Bounds on the torsion barrier of HCSeH

HCSeH is a chain H–C–Se–H′ with dihedral angle τ (0° is cis), with z pointing from C to Se and H in the yz plane on the +y side. The geometries, and the symmetries whose lowest states are wanted, are (each labelled in its own group):
τ | C–H | C–Se | Se–H′ | ∠HCSe | ∠H′SeC | state | configuration
0° | 1.11 Å | 1.79 Å | 1.52 Å | 109° | 109° | ¹A′ in Cs | 14a′² 15a′² 5a″² 16a′²
90° | 1.12 Å | 2.00 Å | 1.48 Å | 101° | 84° | ¹A in C₁ | 18a² 19a² 20a² 21a²
180° | 1.12 Å | 1.81 Å | 1.49 Å | 101° | 98° | ¹A′ in Cs | 14a′² 15a′² 5a″² 16a′²

At each geometry Ĥ is the Coulomb Hamiltonian of 8 electrons (34 more are frozen) in 8 orbitals: the highest occupied orbitals of restricted Hartree–Fock in cc-pVTZ, and the virtual combinations that complete the STO-3G space by largest overlap. Its rounded integrals define a finite-basis problem, not the continuum one. Bound the energy differences, in mEh, from k Lanczos steps on each Hartree–Fock (HF) determinant. Bounds are rounded outwards. Widths are taken from the printed bounds; other table entries, intermediate steps and diagnostics use unrounded values.

As exceptions, Ritz differences, bounds on differences and percentages based on them come from bounds that are already rounded. The percentage after “at least” is rounded down.

Count each spectrum from its own HF energy (−2438.817 Eh at 180°), so that the first Lanczos element is a₁ = 0. Later diagonal elements are a_k, and off-diagonal ones b_k. β is the second level rounded down, proved by an untimed Cholesky factorization of the whole matrix with its lowest state lifted. Percentages are the largest uncertified weights of excitations.
τ | HF energy | states | second level | β | largest part of b₁² | b₁ | a₂ | b₂
0° | 2.59997 | 924 | 73% 5a″ → 6a″ | 207 | 12% 15a′ 5a″ → 6a″ 18a′ | 246.83 | 1333.29 | 557.80
90° | 46.30822 | 1764 | 76% 21a → 22a | 47 | 8.8% 18a 19a → 23a 24a | 213.89 | 1183.76 | 452.20
180° | 0 | 924 | 70% 5a″ → 6a″ | 203 | 10% 15a′ 5a″ → 6a″ 18a′ | 241.77 | 1299.48 | 538.31

The lowest Ritz value U is an upper bound, and Temple's U − σ²/(β − U) a lower one. Lehmann's, the best from the same moments, is the lowest level after adding the diagonal element that makes β an eigenvalue. Take k = 2. At 180°, U = 1299.48/2 − √(1299.48²/4 + 241.77²) ≈ −43.52, with the residual σ = 538.31×43.52/√(241.77² + 43.52²) = 95.37, so Temple gives −43.52 − 95.37²/246.52 ≈ −80.5. Lehmann's extra element is 203 + 538.31²/(1299.48 − 203 + 241.77²/203) = 412.3, which gives −75.0. At 90°, U = 1183.76/2 − √(1183.76²/4 + 213.89²) ≈ −37.46, with the residual σ = 452.20×37.46/√(213.89² + 37.46²) = 78.01, so Temple gives −37.46 − 78.01²/84.46 ≈ −109.6. Lehmann's extra element is 47 + 452.20²/(1183.76 − 47 + 213.89²/47) = 143.9, which gives −101.4.

To enclose the difference between 90° and 180° (uncertified, 54.59), start from that of the HF energies, add a bound on the first one's correlation energy, and subtract the opposite bound on the second's. The correlation energies shown use Lehmann's bound:
k | ms | correlation, 180° | correlation, 90° | Ritz difference (no bound) | Temple | Lehmann | width/difference
1 | 4 | [−288.0, 0] | [−973.4, 0] | 46.3 | [−927.1, 334.4] | [−927.1, 334.4] | 23
2 | 7 | [−75.0, −43.5] | [−101.4, −37.4] | 52.4 | [−19.8, 89.5] | [−11.6, 84.0] | 1.8
3 | 9 | [−57.7, −48.8] | [−60.2, −41.8] | 53.31 | [26.4, 67.0] | [34.9, 62.3] | 0.50
4 | 11 | [−54.8, −51.0] | [−51.2, −43.4] | 53.91 | [39.4, 62.5] | [46.1, 57.8] | 0.21
6 | 15 | [−53.62, −52.80] | [−46.8, −44.6] | 54.51 | [49.40, 57.56] | [52.30, 55.33] | 0.056
8 | 18 | [−53.36, −53.18] | [−45.47, −44.92] | 54.57 | [53.40, 55.03] | [54.01, 54.75] | 0.014
10 | 23 | [−53.300, −53.268] | [−45.11, −44.98] | 54.60 | [54.346, 54.690] | [54.466, 54.629] | 0.0030

Against the uncertified −53.29 and −45.01, the printed upper bounds at k = 4 are off by 2.29 and 1.61, which cancel to 0.68 in their difference. In the enclosure they add, along with Lehmann's 1.51 and 6.19, to 11.6 before its own rounding. The first row to prove that 90° lies above 180° is k = 3. Correlation within this space raises the difference by at least 17%.

τ | largest weights (uncertified) | correlation, k = 10 | above 180° | kJ/mol | CCSD(T), kJ/mol
0° | 93% RHF | [−54.359, −54.329] | [1.508, 1.571] | [3.95, 4.13] | 5.1
90° | 94% RHF | [−45.11, −44.98] | [54.466, 54.629] | [143.00, 143.43] | 148.1
180° | 93% RHF | [−53.300, −53.268] | 0 | 0 | 0

No other symmetry of the same spin in this space falls below these bounds. So in this model any path from 180° through the 90° geometry climbs at least 143.00 kJ/mol; other paths are not bounded. The last column, uncertified, correlates the valence electrons in all of cc-pVTZ. It puts 90° 3.4% above the middle of its interval.